The ground-state spin of Fe₇ as a sulfide-bridged trigonal prism with one end capped

Sites 1, 2, 3, 4 are Fe³⁺ (s = 5/2); sites 5, 6, 7 are Fe²⁺ (s = 2). H = Σ J Sᵢ·Sⱼ over 12 bonds (model values, cm⁻¹):
J = 300 on 2–3, 2–4, 3–4
J = 250 on 1–2, 1–3, 1–4
J = 150 on 2–5, 3–6, 4–7
J = 50 on 5–6, 5–7, 6–7
Without diagonalizing, which total spin from 0 to 16 has the least energy E(S)? M is the total Sᶻ.

Bounds are rounded outwards (lower ones down, upper ones up). Differences and the percentage come from the printed bounds.

Lieb–Mattis fails on the loop 1–2–3–1, with its 3 antiferromagnetic bonds. A best collinear state turns 3, 4, 5 down and frustrates 1–2, 3–4, 6–7, for an energy −13162.5 + 2×3637.5 = −5887.5 and |M| = 2.

S(A) sums the spins on the sites A, and a ⊗ b → c gives the sizes of two spins and of their sum. In a coupled state Sᵢ acts as gᵢS(A) (projection theorem), with g = 1 at first. Joining A to B adds the energy K times the product S(A)·S(B), where K = Σ J gᵢgⱼ over the bonds between them:
  Align S(1,7) to 9/2: g = 4/9 for s = 2 and 5/9 for s = 5/2.
  Align S(2,6) to 9/2: g = 4/9 for s = 2 and 5/9 for s = 5/2.
  Align S(3,5) to 9/2: g = 4/9 for s = 2 and 5/9 for s = 5/2.
  S(2,6) with S(3,5), 9/2 ⊗ 9/2 → 0: product (0 − 24.75 − 24.75)/2 = −24.75, K = 300×(5/9)×(5/9) + 2×150×(4/9)×(5/9) + 50×(4/9)×(4/9) = 14300/81, energy −39325/9.
  S(1,7) with S₄, 9/2 ⊗ 5/2 → 2: product (6 − 24.75 − 8.75)/2 = −13.75, K = 250×(5/9) + 150×(4/9) = 1850/9, energy −50875/18.
So min E ≤ −39325/9 − 50875/18 = −43175/6, with S = 2 carried by S(1,4,7). A matrix-product state certifies E(2) ≤ −7405.7. Any sector with a lower bound above that is out.

Split H − 475M into solvable pieces, whose minima add up to a lower bound. M′ is a piece's own M:
  150 S₂·S₅ − 225M′ is least at 5/2 ⊗ 2 → 1/2: 150×(−7) − 225×(1/2) = −1162.5; likewise S₃·S₆ and S₄·S₇
  25 S(2,3,4)² is least at spin 1/2: 25×0.75 = 18.75
  25 S(5,6,7)² − 250M′ is least at spin 4: 25×20 − 250×4 = −500
  125 S(1,2,3,4)² − 250M′ is least at spin 0: 125×0 − 250×0 = 0
Bonds in several pieces get their full J: 250 + 50 = 300 on 2–3 (and bonds equivalent by symmetry). The pieces' fields total 250 on 1; 250 + 225 = 475 on 2…7. The field missing on single spins costs at most 225×(5/2) = 562.5. Subtract the squares' s(s+1) terms, 5481.25. The sum is −3×1162.5 + 18.75 − 500 − 562.5 − 5481.25 = −10012.5, so at M = S, E(S) ≥ −10012.5 + 475S. That reaches −7405.7 at S ≈ 5.49, and excludes S ≥ 6.

A moment bound minimizes ⟨H⟩ requiring only ⟨O†O⟩ ≥ 0 for spin polynomials O of a given degree (at degree 3, scalars and vectors on connected sites), and that S² acts as S(S+1) in the moments used. Optimality adds two facts about a sector's lowest state: ⟨[H, Sᵢ·Sⱼ×Sₖ]⟩ = 0, and ⟨[O, [H, O]]⟩ ≥ 0 for O = Σ c Sᵢ·Sⱼ. Certified bounds on E(S) (costs are for S = 2), with a dash where one wasn't run:
S | multiplets | degree 1 (6 moments, <0.1 s) ≥ | degree 2 (56, <0.1 s) ≥ | + optimality (56, <0.1 s) ≥ | + degree 3 (286, 0.4 s) ≥ | trial ≤
0 | 381 | −8360.3 | −7434.9 | −7402.0 | – | −7259.2
1 | 1090 | −8500.7 | −7527.8 | −7504.9 | −7415.7 | −7394.2
2 | 1650 | −8477.0 | −7511.6 | −7499.1 | −7427.2 | −7405.7
3 | 1995 | −8346.4 | −7369.5 | −7339.6 | −7262.2 | −7206.7
4 | 2105 | −8106.0 | −7086.9 | – | – | –
5 | 2004 | −7748.2 | −6676.9 | – | – | –
The spins not listed are already excluded.

Degree 1 removes none; degree 2 removes S = 3, 4 and 5; optimality removes S = 0; degree 3 removes none. E(2) is enclosed to 21.5 cm⁻¹ (0.29% of 7405.7). The bounds don't decide between S = 1 and 2. The trial energy for S = 1 is 11.5 cm⁻¹ above that for 2, and E(1) is enclosed to 21.5.

Uncertified mean ⟨Sᶻᵢ⟩ at M = S = 2 in the last relaxation (trial state in brackets): 2.07 (2.07) on {1}, −0.51 (−0.50) on {2,3,4}, 0.49 (0.48) on {5,6,7}. Over all sites they add up to M, apart from rounding.